From DQ towards DQG, one inequality at a time: singlet CoB at 2.4 Å, (10e, 7o)

The bond is stretched from 1.63 to 2.4 Å. H is the Coulomb Hamiltonian of 10 electrons in the 7 natural orbitals of a ¹A₂ CASSCF/def2-SVP solution, with 11 inner orbitals (7 a₁, 2 b₁, 2 b₂) kept full. This finite model is defined by its integrals in double precision, and its lower bounds say nothing about the continuum.

Orbitals (C2v labels; main atomic weights):
1 (a₁): B 2sσ
2 (b₁), 3 (b₂): Co 3dπ
4 (a₁): σ; Co 3d 51%, B 2p 36%
5 (a₁): σ; Co 4s 66%, B 2p 24%
6 (a₂): Co 3dδ
7 (a₁): σ*; Co 3d 49%, B 2p 37%

The determinant Φ with occupations |2220220⟩ lies at −1405.3762 hartree. E is H's lowest singlet eigenvalue, in millihartree (mEh) from there, and −E will be called the correlation energy. Starting from the DQ lower bound, how much does each short violated inequality of type G buy?

Energy bounds are rounded outwards (lower ones down, upper ones up). The gaps and percentages that follow come from the printed numbers.

⟨H⟩ is linear in the one- and two-electron density matrices (the moments), so its minimum under conditions that every state obeys is a lower bound, here certified in interval arithmetic. The minimizing moments are called the optimum. With annihilators a, occupations n = a†a and their total N, ⟨B†B⟩ ≥ 0 for any linear combination B of monomials aa (D), a†a† (Q) or a†a (G). The moments are spin-invariant, and obey the sum rules ⟨X(N − 10)⟩ = ⟨XS_z⟩ = 0 for X = 1 or a†a.

Full CI (45 ¹A₂ functions) gives a state Ψ with the leading weights |2222110⟩ 0.565, |2220112⟩ 0.241, |2221111⟩ 0.191, |2220211⟩ 0.0018, |2221210⟩ 0.00050, |1221211⟩ 0.00030 and occupations 2.000, 1.999, 1.999, 1.323, 1.003, 1.000, 0.676. By symmetry Φ has no weight in it, so the correlation energy here includes a change of configuration. Ψ proves E ≤ −232.76 and is numerically exact, so a lower bound's gap to that is its own slack. DQ gives E ≥ −704.7, a gap of 203% of the correlation energy, and DQG gives E ≥ −238.61 (2.5%, in 0.1 s). Each step below finds a few monomials that expose a violation in the last optimum, imposes the condition on all their combinations (a small block of its matrix), and minimizes again. Progress is given as a share of the way from DQ to DQG. Moments are uncertified, and those of the DQ optimum include the occupations 1.923, 1.999, 1.999, 1.058, 1.076, 1.000, 0.945.

Step 1. The optimum violates G on orbitals 4 [σ], 6 [Co 3dδ] and 7 [σ*]. Take B₁ = a†₇↑a₆↓ and B₂ = a†₄↑a₆↓.
rounded mean of | Ψ | DQ
B₁†B₁ = n₆↓(1−n₇↑) = n₆↓ − n₆↓n₇↑ | 0.298 | 0.100
B₂†B₂ = (1−n₄↑)n₆↓ = n₆↓ − n₄↑n₆↓ | 0.138 | 0.037
B₁†B₂ = −n₆↓a†₄↑a₇↑ | −0.111 | −0.429
In the last column the cross term's size exceeds the Cauchy–Schwarz limit √(0.100×0.037) = 0.061. For B = B₁ + B₂, ⟨B†B⟩ = 0.100 + 0.037 − 2×0.429 = −0.721, against 0.214 in Ψ. Then E ≥ −701.4, up by 3.3, and 0.7% of the way.

Step 2. The optimum violates G on orbitals 4 [σ], 6 [Co 3dδ] and 7 [σ*]. Take B₁ = a†₇↓a₄↓, B₂ = n₆↓ and B₃ = a†₄↑a₇↑.
rounded mean of | Ψ | after step 1
B₁†B₁ = n₄↓(1−n₇↓) = n₄↓ − n₄↓n₇↓ | 0.597 | 0.526
B₂†B₂ = n₆↓ | 0.500 | 0.500
B₃†B₃ = (1−n₄↑)n₇↑ = n₇↑ − n₄↑n₇↑ | 0.274 | 0.427
B₁†B₂ = n₆↓a†₄↓a₇↓ | −0.111 | 0.236
B₁†B₃ = a†₄↓a₇↓a†₄↑a₇↑ = a†₄↑a†₄↓a₇↓a₇↑ | −0.369 | −0.484
B₂†B₃ = n₆↓a†₄↑a₇↑ | 0.111 | 0.247
For B = B₁ − B₂ + B₃, the last column gives ⟨B†B⟩ = 0.526 + 0.500 + 0.427 − 2×0.236 − 2×0.484 − 2×0.247 = −0.481, against 0.633 in Ψ. Then E ≥ −695.1, up by 6.3, and 2.1% of the way.

Step 3. The optimum violates G on orbitals 4, 5 [σ] and 7 [σ*]. Take B₁ = a†₅↑a₄↓ and B₂ = a†₅↑a₇↓.
rounded mean of | Ψ | after step 2
B₁†B₁ = n₄↓(1−n₅↑) = n₄↓ − n₄↓n₅↑ | 0.298 | 0.186
B₂†B₂ = (1−n₅↑)n₇↓ = n₇↓ − n₅↑n₇↓ | 0.137 | 0.123
B₁†B₂ = (1 − n₅↑)a†₄↓a₇↓ | 0.111 | 0.305
In the last column the cross term's size exceeds the Cauchy–Schwarz limit √(0.186×0.123) = 0.151. For B = B₁ − B₂, ⟨B†B⟩ = 0.186 + 0.123 − 2×0.305 = −0.301, against 0.213 in Ψ. Then E ≥ −693.6, up by 1.5, and 2.4% of the way.

Step 4. The optimum violates G on orbitals 4, 5 [σ], 6 [Co 3dδ] and 7 [σ*]. Take B₁ = a†₆↑a₄↓, B₂ = a†₆↑a₇↓ and B₃ = a†₆↑a₅↓.
rounded mean of | Ψ | after step 3
B₁†B₁ = n₄↓(1−n₆↑) = n₄↓ − n₄↓n₆↑ | 0.299 | 0.239
B₂†B₂ = (1−n₆↑)n₇↓ = n₇↓ − n₆↑n₇↓ | 0.136 | 0.223
B₃†B₃ = n₅↓(1−n₆↑) = n₅↓ − n₅↓n₆↑ | 0.065 | 0.057
B₁†B₂ = (1 − n₆↑)a†₄↓a₇↓ | −0.111 | −0.249
B₁†B₃ = (1 − n₆↑)a†₄↓a₅↓ | 0.007 | −0.166
B₂†B₃ = (1 − n₆↑)a†₇↓a₅↓ | 0.009 | −0.149
For B = B₁ + B₂ + B₃, the last column gives ⟨B†B⟩ = 0.239 + 0.223 + 0.057 − 2×0.249 − 2×0.166 − 2×0.149 = −0.609, against 0.310 in Ψ. Then E ≥ −692.7, up by 0.9, and 2.6% of the way.

Step 5. The optimum violates G on orbitals 4, 5 [σ], 6 [Co 3dδ] and 7 [σ*]. Take B₁ = n₅↑, B₂ = n₆↓ and B₃ = a†₄↑a₇↑.
rounded mean of | Ψ | after step 4
B₁†B₁ = n₅↑ | 0.501 | 0.544
B₂†B₂ = n₆↓ | 0.500 | 0.501
B₃†B₃ = (1−n₄↑)n₇↑ = n₇↑ − n₄↑n₇↑ | 0.274 | 0.398
B₁†B₂ = n₅↑n₆↓ | 0.436 | 0.497
B₁†B₃ = n₅↑a†₄↑a₇↑ | 0.111 | −0.231
B₂†B₃ = n₆↓a†₄↑a₇↑ | 0.111 | 0.199
For B = B₁ − B₂ + B₃, the last column gives ⟨B†B⟩ = 0.544 + 0.501 + 0.398 − 2×0.497 − 2×0.231 − 2×0.199 = −0.411, against 0.403 in Ψ. Then E ≥ −680.6, up by 12.1, and 5.2% of the way.

Step 6. The optimum violates G on orbitals 4, 5 [σ] and 7 [σ*]. Take B₁ = n₅↓, B₂ = a†₇↓a₄↓ and B₃ = a†₄↑a₇↑.
rounded mean of | Ψ | after step 5
B₁†B₁ = n₅↓ | 0.501 | 0.567
B₂†B₂ = n₄↓(1−n₇↓) = n₄↓ − n₄↓n₇↓ | 0.597 | 0.485
B₃†B₃ = (1−n₄↑)n₇↑ = n₇↑ − n₄↑n₇↑ | 0.274 | 0.393
B₁†B₂ = n₅↓a†₇↓a₄↓ | 0.111 | −0.197
B₁†B₃ = n₅↓a†₄↑a₇↑ | −0.111 | −0.237
B₂†B₃ = a†₄↓a₇↓a†₄↑a₇↑ = a†₄↑a†₄↓a₇↓a₇↑ | −0.369 | −0.396
For B = B₁ + B₂ + B₃, the last column gives ⟨B†B⟩ = 0.567 + 0.485 + 0.393 − 2×0.197 − 2×0.237 − 2×0.396 = −0.215, against 0.634 in Ψ. Then E ≥ −674.4, up by 6.2, and 6.5% of the way.

Step 7. The optimum violates G on orbitals 2 [Co 3dπ], 4 [σ] and 7 [σ*]. Take B₁ = a†₂↑a₄↓ and B₂ = a†₂↑a₇↓.
rounded mean of | Ψ | after step 6
B₁†B₁ = (1−n₂↑)n₄↓ = n₄↓ − n₂↑n₄↓ | 0.000 | 0.044
B₂†B₂ = (1−n₂↑)n₇↓ = n₇↓ − n₂↑n₇↓ | 0.000 | 0.032
B₁†B₂ = (1 − n₂↑)a†₄↓a₇↓ | 0.000 | −0.095
In the last column the cross term's size exceeds the Cauchy–Schwarz limit √(0.044×0.032) = 0.038. For B = B₁ + B₂, ⟨B†B⟩ = 0.044 + 0.032 − 2×0.095 = −0.114, against 0.000 in Ψ. Then E ≥ −674.4, with no visible gain.

Step 8. The optimum violates G on orbitals 3 [Co 3dπ], 4 [σ] and 7 [σ*]. Take B₁ = a†₃↑a₄↓ and B₂ = a†₃↑a₇↓.
rounded mean of | Ψ | after step 7
B₁†B₁ = (1−n₃↑)n₄↓ = n₄↓ − n₃↑n₄↓ | 0.000 | 0.087
B₂†B₂ = (1−n₃↑)n₇↓ = n₇↓ − n₃↑n₇↓ | 0.000 | 0.063
B₁†B₂ = (1 − n₃↑)a†₄↓a₇↓ | 0.000 | −0.190
In the last column the cross term's size exceeds the Cauchy–Schwarz limit √(0.087×0.063) = 0.074. For B = B₁ + B₂, ⟨B†B⟩ = 0.087 + 0.063 − 2×0.190 = −0.230, against 0.000 in Ψ. Then E ≥ −665.8, up by 8.6, and 8.3% of the way.

Step 9. The optimum violates G on orbitals 2 [Co 3dπ], 5 [σ] and 7 [σ*]. Take B₁ = a†₂↑a₇↓ and B₂ = a†₂↑a₅↓.
rounded mean of | Ψ | after step 8
B₁†B₁ = (1−n₂↑)n₇↓ = n₇↓ − n₂↑n₇↓ | 0.000 | 0.055
B₂†B₂ = (1−n₂↑)n₅↓ = n₅↓ − n₂↑n₅↓ | 0.000 | 0.004
B₁†B₂ = (1 − n₂↑)a†₇↓a₅↓ | 0.000 | 0.081
In the last column the cross term's size exceeds the Cauchy–Schwarz limit √(0.055×0.004) = 0.015. For B = B₁ − B₂, ⟨B†B⟩ = 0.055 + 0.004 − 2×0.081 = −0.103, against 0.000 in Ψ. Then E ≥ −665.8, with no visible gain.

Step 10. The optimum violates G on orbitals 3 [Co 3dπ], 5 [σ] and 7 [σ*]. Take B₁ = a†₃↑a₇↓ and B₂ = a†₃↑a₅↓.
rounded mean of | Ψ | after step 9
B₁†B₁ = (1−n₃↑)n₇↓ = n₇↓ − n₃↑n₇↓ | 0.000 | 0.109
B₂†B₂ = (1−n₃↑)n₅↓ = n₅↓ − n₃↑n₅↓ | 0.000 | 0.007
B₁†B₂ = (1 − n₃↑)a†₇↓a₅↓ | 0.000 | 0.161
In the last column the cross term's size exceeds the Cauchy–Schwarz limit √(0.109×0.007) = 0.028. For B = B₁ − B₂, ⟨B†B⟩ = 0.109 + 0.007 − 2×0.161 = −0.206, against 0.000 in Ψ. Then E ≥ −663.5, up by 2.3, and 8.8% of the way.

Some later steps, taken in the same way:
step | type | the block's lowest eigenvalue | E ≥ | of the way | gap over −E
15 | G | −0.0090 | −660.4 | 9.5% | 184%
20 | G | −0.021 | −660.3 | 9.5% | 184%
23 | G | −0.0015 | −660.3 | 9.5% | 184%

At step 10, withdrawing the block of step 1, 2, 3, 4, 5, 6, 7, 8, 9 or 10 would cost under 0.1, under 0.1, under 0.1, 15.6, 7.7, 13.1, 9.5, 9.5, 2.3 or 2.3 mEh. After step 23 the search finds nothing more to add. After step 23, the whole matrix still has an eigenvalue of −0.76 in G.